Zero-range trimers of two identical ⁵³Cr fermions and one ⁴He atom

Two identical ⁵³Cr fermions and one ⁴He atom are at rest in the continuum, with orbital angular momentum L = 1. Units are such that ħ²/2m = 4/53 and 1. The ⁵³Cr–⁴He pairs alone have zero-range s-wave forces, which act only while the third particle's wave number q is below Λ = 1. The scattering length is a = 3000, 1000, 200, 20 or 10. Enclose the trimers' energies E = −B.

Bounds and ranges are rounded outwards (lower ends down, upper ends up), with λ rounded up. Percentage excesses come from the printed bounds.

Counting levels. Below the dimer threshold, the number of levels under −B equals the number of eigenvalues above 1 of the Skorniakov–Ter-Martirosian kernel K(q, q′) on 0 < q < Λ (Birman–Schwinger). With k = ħ²/2m, a pair ij and its spectator l have kinetic energy κp² + νq², where κ = kᵢ + kⱼ and ν = kₗ + kᵢkⱼ/κ, and d(q) is the pair's inverse scattering amplitude. Passing a particle k from a pair κ to a pair κ′ contributes w/(π sin φ) times the Legendre function Q₁(z) = z artanh(1/z) − 1, where sin φ = k/√(κκ′) and w counts the exchanges; the signs from Fermi statistics and from odd L cancel:
⁵³Cr–⁴He has κ = 57/53 and ν ≈ 0.1456, so d(q) = √(0.1354q² + (53/57)B) − 1/a;
w = 1 and sin φ ≈ 0.9298 give K ≈ 0.3423 Q₁[((57/53)q² + (57/53)q′² + B)/(2qq′)]/√(d(q) d(q′)).
These decimals are rounded, and everything is calculated from the unrounded κ, ν and sin φ.

Scale invariance. At B = 1/a = 0 and without the cut-off, K multiplies q^(is − 1/2) by 2[s cosh(φs) − cot φ sinh(φs)]/[(1 + s²) sin 2φ sinh(πs/2)]. At s = 0 and φ ≈ 1.19394 this becomes 4(1 − φ cot φ)/(π sin 2φ), which is at most λ = 0.9814. Since Q₁ is positive and falls as B grows, Schur's test rules out levels below −B if d(q) ≥ λq√(ν/κ) for all q < Λ. Take a = 200, where the threshold is at B ≈ 2.689×10⁻⁵. As λ < 1 there is no Efimov effect, and B ≤ κ/[a²(1 − λ²)] ≤ 0.000730 whatever the cut-off.

Sharper tests. A trace of K² or K⁴ below 1 also excludes levels. For two-sided bounds, K is interpolated at n Gauss points on each of about 18 panels (more at shallower depths). Analyticity bounds the error in the Hilbert–Schmidt norm by a δ ∝ 3⁻ⁿ, and no eigenvalue moves by more. For the lowest level:
test | B ≥ | B ≤ | its excess over the best lower bound | time
Schur's test | – | 0.000730 | 1114% | <0.01 s
tr K² < 1 | – | 0.000730 | 1114% | 0.08 s
tr K⁴ < 1 | – | 0.000116 | 93% | 0.1 s
n = 7, δ ≈ 0.92 | – | – | skipped, as δ is large | 0.03 s
n = 10, δ ≈ 0.034 | 4.7×10⁻⁵ | 8.6×10⁻⁵ | 43% | 0.2 s
n = 14, δ ≈ 0.00042 | 5.994×10⁻⁵ | 6.037×10⁻⁵ | 0.36% | 0.3 s
n = 19, δ ≈ 1.7×10⁻⁶ | 6.01516×10⁻⁵ | 6.01537×10⁻⁵ | 0.0035% | 0.5 s
At that level K's largest eigenvalues in size are about 1.000, 0.760, 0.535, 0.365 and 0.248; all but the 1 are slack in the traces. As the depth below threshold shrinks, the three highest eigenvalues rise (uncertified; the trace runs over all, unrounded):
depth | first | second | third | tr K²
0.003 | 0.6812 | 0.3503 | 0.1773 | 0.6303
0.0003 | 0.8511 | 0.5669 | 0.3521 | 1.248
3×10⁻⁵ | 1.009 | 0.7689 | 0.5434 | 2.166
3×10⁻⁶ | 1.292 | 0.9205 | 0.7020 | 3.523
3×10⁻⁷ | 1.509 | 0.9861 | 0.7687 | 4.493
3×10⁻⁹ | 1.573 | 1.005 | 0.7861 | 4.796

The spectrum, with n = 19 (14 for the last column) and up to five levels. Depths are measured from the threshold.
a | threshold B | depths of the levels | any other is shallower than
3000 | 1.195×10⁻⁷ | [1.920×10⁻⁷, 1.921×10⁻⁷]; [1.913×10⁻⁹, 1.915×10⁻⁹] | 1×10⁻¹¹
1000 | 1.075×10⁻⁶ | [1.617×10⁻⁶, 1.618×10⁻⁶]; [1.288×10⁻⁸, 1.290×10⁻⁸] | 1×10⁻¹⁰
200 | 2.689×10⁻⁵ | [3.326×10⁻⁵, 3.327×10⁻⁵]; [6.359×10⁻⁸, 6.369×10⁻⁸] | 3×10⁻⁹
20 | 0.002689 | [0.001552, 0.001553] | 3×10⁻⁷
10 | 0.01075 | [0.003807, 0.003808] | 1×10⁻⁶